Temple and Lehmann bounds for a harmonic trap with a Gaussian dimple in the s wave

In the continuum in three dimensions, H = −½∇² + V(r) (ħ = 1, unit mass), with V(r) = r²/2 − 20e^(−0.5r²). Bound the lowest level E with ℓ = 0, using N-term polynomials in r times r e^(−2.5r) or in r² times r e^(−2r²) as reduced radial functions. Errors are relative to the kinetic energy.

Bounds are rounded outwards (lower ones down, upper ones up), and Temple's parameter ρ is rounded down. Errors and the gap come from the printed numbers.

Temple's bound, E ≥ ⟨H⟩ − σ²/(ρ − ⟨H⟩) with σ² = ⟨H²⟩ − ⟨H⟩², follows from (H − E)(H − ρ) ≥ 0. It needs a ρ above ⟨H⟩ and no higher than the rest of this sector's spectrum. Interval arithmetic shows V ≥ 5.8442 − 25.9753 sech²(0.65r). That Pöschl–Teller potential, a constant plus ½[α²s(s − 1)/sinh²(αr) − α²b(b + 1) sech²(αr)] with α = 0.65, s = 1 and b = 10.6, adds ½[−α²(b − s − 2n)²] to that constant for n nodes. It therefore has its second level at 5.8442 + ½[−(0.65·7.6)²] ≈ −6.358, so take ρ = −6.4. For reference, node counting gives −13.57947367 < E < −13.57947366, with a kinetic energy near 2.98. The tables give the N-term Ritz upper bound, that state's variance and Temple bound, and Lehmann's lower bound. Brackets give errors from the middle of the node count's interval.

For u = r e^(−2.5r), Hu/u = 2.5/r − 3.125 + 0.5r² − 20e^(−0.5r²). ⟨1/r⟩ = 5/2 = 2.5, ⟨r²⟩ = 0.48 and ⟨e^(−0.5r²)⟩ ≈ 0.813170, so ⟨H⟩ ≈ −12.8984. The square is 6.25/r² − 15.625/r + 9.765625 + 2.5r − 3.125r² + 0.25r⁴ − 100e^(−0.5r²)/r + 125e^(−0.5r²) − 20r²e^(−0.5r²) + 400e^(−r²), so ⟨H²⟩ ≈ 78.125 − 39.063 + 9.766 + 1.500 − 1.500 + 0.144 − 224.747 + 101.646 − 5.882 + 276.259 ≈ 196.25 and σ² ≈ 29.88. Temple subtracts 29.88/6.498 ≈ 4.598.
With u normalized and ru added, the matrices of 1, H and H² are S ≈ [[1, 0.6], [0.6, 0.48]], H ≈ [[−12.8984, −7.71667], [−7.71667, −5.09384]] and G ≈ [[196.249, 95.0879], [95.0879, 65.7683]]. From the unrounded entries, Ritz's equation is λ² + 16.8755λ + 51.2940 ≈ 0. Lehmann's bound, the best Temple bound in the span, is the root below ρ of det(G − ρH − λ(H − ρS)), here λ² − 48.1937λ − 890.284 ≈ 0.
N | Ritz | its σ² | its Temple bound | Lehmann
1 | −12.89 (23%) | 29.9 | −17.50 (132%) | −17.50 (132%)
2 | −12.8988 (23%) | 30.814 | −17.65 (137%) | −14.26 (23%)
3 | −13.39 (6.4%) | 3.55 | −13.90 (11%) | −13.69 (3.7%)
4 | −13.549 (1.0%) | 3.04 | −13.98 (13%) | −13.673 (3.1%)
6 | −13.563 (0.55%) | 1.414 | −13.77 (6.4%) | −13.592 (0.42%)
8 | −13.57861 (0.029%) | 0.188 | −13.605 (0.86%) | −13.5848 (0.18%)
At N = 8 (1.3 s), the Ritz state's innermost 1% of probability carries 82% of σ², and its outermost 1% carries 5%.

For u = r e^(−2r²), Hu/u = 6 − 7.5r² − 20e^(−0.5r²). ⟨r²⟩ = 3/8 = 0.375 and ⟨e^(−0.5r²)⟩ = 16√2/27 ≈ 0.83805248, so ⟨H⟩ ≈ −13.5735496. The square is 36 − 90r² + 56.25r⁴ − 240e^(−0.5r²) + 300r²e^(−0.5r²) + 400e^(−r²), so ⟨H²⟩ ≈ 36.000000 − 33.750000 + 13.183594 − 201.132596 + 83.805248 + 286.216701 ≈ 184.32295 and σ² ≈ 0.08170. Temple subtracts 0.08170/7.174 ≈ 0.01139.
Adding r²u gives S ≈ [[1, 0.375], [0.375, 0.234375]], H ≈ [[−13.5735, −5.09483], [−5.09483, −2.48573]] and G ≈ [[184.323, 69.2832], [69.2832, 29.6532]]. From the unrounded entries, Ritz's equation is λ² + 19.689738λ + 83.018145 ≈ 0. Lehmann's is λ² + 15.789121λ + 29.967342 ≈ 0.
N | Ritz | its σ² | its Temple bound | Lehmann
1 | −13.57354 (0.20%) | 0.0817 | −13.5850 (0.19%) | −13.5850 (0.19%)
2 | −13.57358 (0.20%) | 0.0824 | −13.5851 (0.19%) | −13.5829 (0.11%)
3 | −13.579439 (0.0012%) | 0.000684 | −13.579535 (0.0021%) | −13.579523 (0.0017%)
4 | −13.5794479 (0.00086%) | 0.000630 | −13.579536 (0.0021%) | −13.579522 (0.0016%)
6 | −13.57947345 (7.2×10⁻⁶%) | 6.75×10⁻⁶ | −13.57947440 (0.000025%) | −13.57947430 (0.000021%)
At N = 6 (40 ms), the Ritz state's innermost 1% of probability carries 3% of σ², and its outermost 1% carries 61%. The node count's ρ = −6.3 would take Lehmann's bound to −13.57947386 (6.5×10⁻⁶%).

With ρ = −6.4, the tables give at best −13.57947430 ≤ E ≤ −13.57947345, a gap of 0.000029%.